Relaxation rate of a birth–death process with pairwise autocatalysis

A count n = 0, 1, 2, … rises by one at rate b(n) = 4 + 6n + n(n − 1) (inflow + division + pairwise autocatalysis) and falls by one at rate d(n) = 2n + 0.05n(n − 1)(n − 2) (decay + three-body loss). Bound the generator's gap Δ, with no cut-off on n.

Bounds are rounded outwards (lower ones down, upper ones up), and the constant B in Hardy's inequality is rounded up. Percentages come from the printed bounds.

For any observable f, the differences f(n+1) − f(n) decay under a tridiagonal matrix whose row n is −d(n), a(n) = b(n) + d(n+1), −b(n+1). Constants drop out, so its lowest level is Δ. A positive trial vector with successive ratios v(n) gives Chen's Barta-type bound Δ ≥ inf κ(n), κ = a(n) − d(n)/v(n−1) − b(n+1)v(n).
With v = 1, κ = 0.15n² − 2.15n − 4, and runs −4, −6, −7.7, −9.1, −10.2, −11, −11.5, −11.7, −11.6, −11.2, …. Its least value is at n = 7, and gives no bound.

From π(n+1)/π(n) = b(n)/d(n+1), the equilibrium π runs 3.7×10⁻⁸, 7.4×10⁻⁸, 1.8×10⁻⁷, 5.3×10⁻⁷, 1.6×10⁻⁶, 4.9×10⁻⁶, 0.000015, 0.000042, 0.00011, 0.00028, 0.00066, 0.0014, 0.0028, 0.0053, 0.0091, 0.015, 0.022, 0.032, 0.043, 0.055, 0.066, 0.076, …, with median 24. Hardy's inequality gives Δ ≥ 1/(4B), where B is the largest product of a tail's probability and the resistance Σ1/(πb) between it and the median. From the unrounded π, the largest on each side are 3.68×10⁻⁸ × 8551650 for n ≤ 0 and 0.204 × 0.0690 for n ≥ 28. So Δ ≥ 1/(4 × 0.315) ≥ 0.793.

To force κ ≥ x, take p(n) = b(n+1)v(n) from the pivots p(n) = a(n) − x − b(n)d(n)/p(n−1):
n | b | d | a | p at x = 2.76, rounded down | at 2.77, up
0 | 4 | 0 | 6 | 3.24 | 3.23
1 | 10 | 2 | 14 | 5.06 | 5.04
2 | 18 | 4 | 24.3 | 7.31 | 7.25
3 | 28 | 6.3 | 37.2 | 10.3 | 10.1
4 | 40 | 9.2 | 53 | 14.5 | 13.8
5 | 54 | 13 | 72 | 20.8 | 18.4
6 | 70 | 18 | 94.5 | 31.1 | 23.3
7 | 88 | 24.5 | 120.8 | 48.7 | 25.5
8 | 108 | 32.8 | 151.2 | 75.7 | 9.52
9 | 130 | 43.2 | 186 | 109 | −406
10 | 154 | 56 | 225.5 | 143 | –
11 | 180 | 71.5 | 270 | 177 | –
12 | 208 | 90 | 319.8 | 211 | –
13 | 238 | 111.8 | 375.2 | 246 | –
14 | 270 | 137.2 | 436.5 | 283 | –
15 | 304 | 166.5 | 504 | 322 | –
16 | 340 | 200 | 578 | 364 | –
17 | 378 | 238 | 658.8 | 408 | –
18 | 418 | 280.8 | 746.7 | 456 | –
19 | 460 | 328.7 | 842 | 507 | –
20 | 504 | 382 | 945 | – | –
As p(19) ≥ b(20), continue with v = 1. Then κ(20 + j) − 2.76 ≥ 0.15j² + 3.85j + 10.24 ≥ 0, so Δ ≥ 2.76. The pivot −406 shows that a finite block has a level at or below 2.77, so Δ ≤ 2.77.

The same two tests, with x optimized:
pivots kept | tail v | Δ ≥ | Δ ≤ | width over the best upper bound | seconds
2 | 1 | none | 4.01 | – | 0.05
5 | 1 | none | 2.843 | – | 0.04
7 | 1 | none | 2.779 | – | 0.04
9 | 1 | none | 2.7689 | – | 0.04
11 | 1 | none | 2.7675 | – | 0.05
14 | 1 | none | 2.7671 | – | 0.04
16 | 1 | none | 2.7671 | – | 0.04

So 2.76 ≤ Δ ≤ 2.7671, a width of 0.26% of the upper bound. Hardy reaches 29% of that bound. The test function n has ⟨b⟩/Var n ≈ 705/22.0, about 11.6 times that bound (uncertified).